⁶⁷Ni in the p3/2–f5/2–p1/2–g9/2 shell model with a surface delta force, spin 5/2

⁶⁷Ni is modelled as eleven neutrons outside an inert ⁵⁶Ni core, in the finite basis of the orbits 1p3/2, 0f5/2, 1p1/2 and 0g9/2 at ε = 0, 0.8, 1.1 and 3.5 MeV. They interact only through the surface delta force −4πA δ(Ω₁₂), with all radial integrals set to 1 and A = 0.25 MeV. Bound E, the lowest of the 4,317 levels with spin I = 5/2 and either parity.

Bounds are rounded outwards (lower ones down, upper ones up). Gaps come from the printed numbers, and each set of other percentages is rounded to sum to 100%, counting any unlisted rest.

Some diagonal elements of the interaction V, in MeV:
f5/2–f5/2, J = 0, 2, 4: −0.75, −0.17, −0.07
f5/2–p1/2, J = 2, 3: −0.30, 0
f5/2–g9/2, J = 2…7: 0, −0.06, 0, −0.14, 0, −0.37
p1/2–p1/2, J = 0: −0.25
p1/2–g9/2, J = 4, 5: 0, −0.23
g9/2–g9/2, J = 0, 2, 4, 6, 8: −1.25, −0.30, −0.16, −0.09, −0.05
Between J = 0 pairs in p3/2, f5/2, p1/2, g9/2, V ≈ [−0.50, −0.61, −0.35, −0.79; −0.61, −0.75, −0.43, −0.97; −0.35, −0.43, −0.25, −0.56; −0.79, −0.97, −0.56, −1.25].

Average over all determinants of (p3/2)⁴ (f5/2)⁶ (p1/2)¹. Pair counts times means of the unrounded V are 6·(−0.167) for p3/2–p3/2, 24·(−0.125) for p3/2–f5/2, 4·(−0.125) for p3/2–p1/2, 15·(−0.150) for f5/2–f5/2 and 6·(−0.125) for f5/2–p1/2. With Σε = 5.9, this centroid, taken without regard to spin, is −1.60.

H is the sum over 55 pairs of V + (ε₁ + ε₂)/10, whose lowest eigenvalues are at least −2.400 (J = 0⁺), −0.926 (J = 2⁺), −0.328 (J = 4⁺) and −0.183 (J = 3⁻). So E ≥ 55·(−2.400) ≥ −132.00. By Sasaki's bound one pair state holds at most (11 − 1)/2 = 5 pairs, so filling the multiplets gives E ≥ 5·(−2.400) + 25·(−0.926) + 25·(−0.328) ≥ −43.35.

Minimizing ⟨H⟩ over two-body density matrices that obey necessary conditions gives a lower bound. Coupled to good angular momentum, the matrix has 65 entries, with ⟨I²⟩ = 35/4 (which fixes the spin only on average). D, Q and G require ⟨O†O⟩ ≥ 0 for O = aa, a†a† and a†a, and T1 and T2 require ⟨O†O + OO†⟩ ≥ 0 for a†a†a† and a†a†a, in blocks labelled by the rank and parity of O. Where a row's optimum clearly violates a block not yet imposed, one is named.
conditions | blocks, largest size | E ≥ | gap | violated eigenvalue | time
D | 13, 6 | −76.88 | 2726% | G(1⁺): −6.6 | 30 ms
DQ | 26, 6 | −68.56 | 2424% | G(1⁺): −4.5 | 50 ms
DG | 29, 9 | −3.03 | 41% | Q(0⁺): −0.12 | 70 ms
DQG | 42, 9 | −2.99 | 39% | T1(3/2⁺): −0.047 | 90 ms
+T1 | 63, 16 | −2.82 | 33% | T2(5/2⁺): −0.019 | 0.2 s
+T2 | 88, 50 | −2.66 | 27% | – | 1 s
From above, diagonalization in the better parity sector (23,436 states, 1 s) gives −1.91. So −2.66 ≤ E ≤ −1.91 MeV, with the lower bound from the +T2 row, whose own certificate isn't printed. Gaps to that upper bound are shares of 2.75 MeV, the depth of V's lowest eigenvalue.

In the trial state, the DQG certificate's squares make up its gap of 1.08 MeV (G 88%, D 10%, Q 2%). Of its 16 G blocks, these matter most. Listed, from unrounded values, are the lowest eigenvalue at the DQ optimum, the MeV lost if the block is dropped, its squares' value in the trial state, and the main transitions in its leading square.
block | eigenvalue | loss | value | transitions
(1⁺) | −4.50 | 0.73 | 0.23 | 62% g9/2→g9/2, 15% f5/2→f5/2, 10% f5/2→p3/2
(3⁺) | −4.50 | 0.28 | 0.33 | 95% g9/2→g9/2
(2⁻) | −2.93 | 0.18 | 0.05 | 96% g9/2→f5/2
(3⁻) | −2.39 | 0.16 | 0.07 | 72% g9/2→p3/2, 24% g9/2→f5/2
(5⁻) | −2.39 | 0.057 | 0.04 | 45% g9/2→f5/2, 26% g9/2→p3/2, 25% g9/2→p1/2
(4⁻) | −2.39 | 0.044 | 0.06 | 48% g9/2→p3/2, 29% g9/2→p1/2, 19% g9/2→f5/2
(2⁺) | −4.50 | 0.032 | 0.13 | 56% f5/2→p3/2, 15% p3/2→f5/2, 13% p1/2→p3/2

The orbits' occupations (uncertified), and the number of pairs in the fullest J = 0 state:
optimum | p3/2 | f5/2 | p1/2 | g9/2 | pairs
DQ | 2.00 | 3.00 | 1.00 | 5.00 | 32.50
DQG | 3.81 | 5.18 | 1.54 | 0.47 | 1.44
+T1 | 3.78 | 5.09 | 1.53 | 0.60 | 1.61
+T2 | 3.79 | 5.11 | 1.59 | 0.51 | 1.54
diagonalization | 3.93 | 4.88 | 1.93 | 0.25 | 1.07

With ⟨H⟩ ≤ −1.91 added, the last rung proves that the lowest state has, on average, 3.02 to 4.00 nucleons in p3/2, 4.17 to 5.94 in f5/2, 0.63 to 2.00 in p1/2 and 0.06 to 1.43 in g9/2. So f5/2 holds at least 0.06 fewer than the 6 of simple filling.